A Delsarte–Yudin test of the axes through an eigenspace embedding of the point graph of a generalized quadrangle of order (5, 5) as a ground state of 1/(r² + 2) on ℝP⁸⁹

N = 156 undirected axes in ℝ⁹⁰ act as classical particles. Two at an angle θ have the distance r = sin θ. The energy E sums 1/(r² + 2) over all 12090 pairs, and E₀ is its minimum. The candidate is the axes through the vertices of the point graph of a generalized quadrangle of order (5, 5), which is distance-regular with intersection array {30, 25; 1, 6}, projected on the eigenspace 4 of its adjacency matrix and normalized.

Bounds are rounded outwards (lower ones down, upper ones up). Unlike other decimals, differences from a bound (also as percentages) use its printed value.

A vertex has 30, 125 others at graph distances 1, 2. The eigenvalue equation for the inner products t_i at distance i reads 30t₁ = 4, 1 + 4t₁ + 25t₂ = 4t₁, so they are 2/15, −1/25. Their squares sum to 26/15 over all vertices, which confirms the dimension 156/(26/15) = 90. For axes these inner products are squared.

With t = cos²θ, a pair has f(t) = 1/(3 − t). The zonal polynomials of ℝP⁸⁹ are P₁ = (90t − 1)/89, P₂ = (8648t² − 552t + 3)/8099, P₃ = (294784t³ − 45120t² + 1410t − 5)/251069, … Decimals are calculated from unrounded values, and then rounded.
t | partners n | f | P₁ | P₂ | P₃
1/625 | 125 | 625/1874 | −107/11125 | 0.00026410 | −1.1385×10⁻⁵
4/225 | 30 | 225/671 | 3/445 | −0.00050378 | 2.9724×10⁻⁵
So E/N = ½ Σ n f = 25.8742566. The candidate's structure factors S_k = 1 + Σ n P_k are S₁ = 0, S₂ = 1.0179, S₃ = 0.99947, so it's a 1-design. Any configuration's S_k are sums of squares, and for h = Σ c_k P_k,
2E/N = 156c₀ − h(1) + Σ n (f − h) + Σ_(k≥1) c_k S_k.
A bound needs h ≤ f and c₁, c₂, … ≥ 0.

Interpolating f at its own 1/625, 1/625, 4/225, 4/225 gives Newton coefficients 625/1874, 0.111229725, 0.0372975976, 0.012506646, and h = 0.334581561 + 0.112275907 P₁ + 0.0364768907 P₂ + 0.0106519726 P₃. It proves E₀/N ≥ 25.85036, and misses the candidate by (c₂S₂ + c₃S₃)/2 ≈ 0.0239.

With S₁ = 0 the 155 partners have the mean t = 11/2325, so Jensen's inequality suggests a tangent nearby. At t = 1/200, f = 200/599 and f′ = 40000/358801, so the tangent is h = 0.334571098 + 0.110243716 P₁. The slack f − h = (40000/358801)(t − 1/200)²/(3 − t) is nonnegative on [0, 1). Hence E₀/N ≥ (156c₀ − h(1))/2 ≈ (156 × 0.334571098 − 159600/358801)/2, and
25.874138 ≤ E₀/N ≤ 25.874257.

These bounds differ by 0.000119, which is 0.21% of the 0.0558 saved over random positions. Of the slack, 22.7% comes from t = 1/625 and 77.3% from t = 4/225.